A one-dimensional mixture of one Bose gas and two Fermi gases with contact repulsion

Spinless particles fill an infinite line, with ħ = 1, total density 1 and pair potentials λc δ(x − x′). We bound the ground-state energy per particle, E, at λ = 0.05, 0.2, 0.5 and 10.

Species | Density | Mass | c with A | c with B | c with C
A (boson) | 0.2 | 1 | 6 | 3 | 3
B (fermion) | 0.7 | 1 | 3 | – | 3
C (fermion) | 0.1 | 1 | 3 | 3 | –

Bounds on E and e(γ) are rounded outwards (lower ones down, upper ones up). Gaps come from the printed numbers.

A Lieb–Liniger gas of density n, inverse mass μ and coupling g has the energy density μn³e(γ)/2, with γ = g/(μn). Here e rises from γ at weak coupling to π²/3, and is enclosed from its integral equation, at the unrounded γ. The lowest state of any symmetry is bosonic, so this is a lower bound for any set of species that share μ and g. Split H into such pieces, where the μ's of those that hold a species add to at most its 1/mass, and the g's of those that hold a pair to at most its λc. The pieces' energies add to a lower bound. Like fermions never meet, so their coupling counts as ∞.

λ | Piece | n | μ | g | γ | e(γ) ≥ | Energy
0.05 | ABC | 1 | 0.025 | 0.15 | 6.00 | 1.9185 | 0.02398
0.05 | A | 0.2 | 0.975 | 0.15 | 0.769 | 0.52064 | 0.00203
0.05 | B | 0.7 | 0.975 | ∞ | ∞ | 3.2898 | 0.55010
0.05 | C | 0.1 | 0.975 | ∞ | ∞ | 3.2898 | 0.00160
So E ≥ 0.5777.
0.2 | ABC | 1 | 0.099 | 0.6 | 6.06 | 1.926 | 0.0953
0.2 | A | 0.2 | 0.901 | 0.6 | 3.33 | 1.435 | 0.0052
0.2 | B | 0.7 | 0.901 | ∞ | ∞ | 3.289 | 0.5082
0.2 | C | 0.1 | 0.901 | ∞ | ∞ | 3.289 | 0.0015
So E ≥ 0.610.
0.5 | ABC | 1 | 0.25 | 1.5 | 6.00 | 1.9185 | 0.2398
0.5 | A | 0.2 | 0.75 | 1.5 | 10.0 | 2.3107 | 0.0069
0.5 | B | 0.7 | 0.75 | ∞ | ∞ | 3.2898 | 0.4232
0.5 | C | 0.1 | 0.75 | ∞ | ∞ | 3.2898 | 0.0012
So E ≥ 0.671.
10 | ABC | 1 | 1 | 30 | 30.0 | 2.893 | 1.4465
So E ≥ 1.446. Unused coupling: AA 30.

From above, a group of species shares one Lieb–Liniger wavefunction, with μ averaged over its particles and g over its pairs. Groups that overlap are independent, and add the mean field λc n n′ for each two of their species. Separate domains divide the line; n is then the density inside one, and its energy is weighted by its share.

λ | Group | Domain (share) | n | μ | g | γ | e(γ) ≤ | Energy
0.05 | A | 1 (1) | 0.2 | 1 | 0.3 | 1.50 | 0.8624 | 0.00345
0.05 | B | 1 (1) | 0.7 | 1 | ∞ | ∞ | 3.290 | 0.56424
0.05 | C | 1 (1) | 0.1 | 1 | ∞ | ∞ | 3.290 | 0.00165
Mean field adds 0.03450, so E ≤ 0.6039.
0.2 | A | 1 (1) | 0.2 | 1 | 1.2 | 6.00 | 1.919 | 0.0077
0.2 | B | 1 (1) | 0.7 | 1 | ∞ | ∞ | 3.290 | 0.5642
0.2 | C | 1 (1) | 0.1 | 1 | ∞ | ∞ | 3.290 | 0.0016
Mean field adds 0.1380, so E ≤ 0.712.
0.5 | A | 1 (1) | 0.2 | 1 | 3 | 15.0 | 2.572 | 0.0103
0.5 | B | 1 (1) | 0.7 | 1 | ∞ | ∞ | 3.290 | 0.5642
0.5 | C | 1 (1) | 0.1 | 1 | ∞ | ∞ | 3.290 | 0.0016
Mean field adds 0.3450, so E ≤ 0.922.
10 | A | 1 (0.19) | 20/19 | 1 | 60 | 57.0 | 3.071 | 0.3403
10 | BC | 2 (0.81) | 80/81 | 1 | ∞ | ∞ | 3.290 | 1.2837
So E ≤ 1.624.

Method | λ = 0.05 | λ = 0.2 | λ = 0.5 | λ = 10
E ≥, pieces of one species (0.03 s per λ) | 0.5693 | 0.573 | 0.576 | 0.578
E ≥, pieces of up to two species (0.06 s) | 0.5752 | 0.601 | 0.644 | 1.069
E ≥, pieces of up to three species (0.1 s) | 0.5777 | 0.610 | 0.671 | 1.446
E ≤, all independent | 0.6039 | 0.712 | 0.922 | 7.479
E ≤, one group | 1.6450 | 1.645 | 1.645 | 1.645
E ≤, all apart | 1.0399 | 1.211 | 1.358 | 1.625
E ≤, best grouping | 0.6039 | 0.712 | 0.922 | 1.624
best gap/upper bound | 4.3% | 14% | 27% | 11%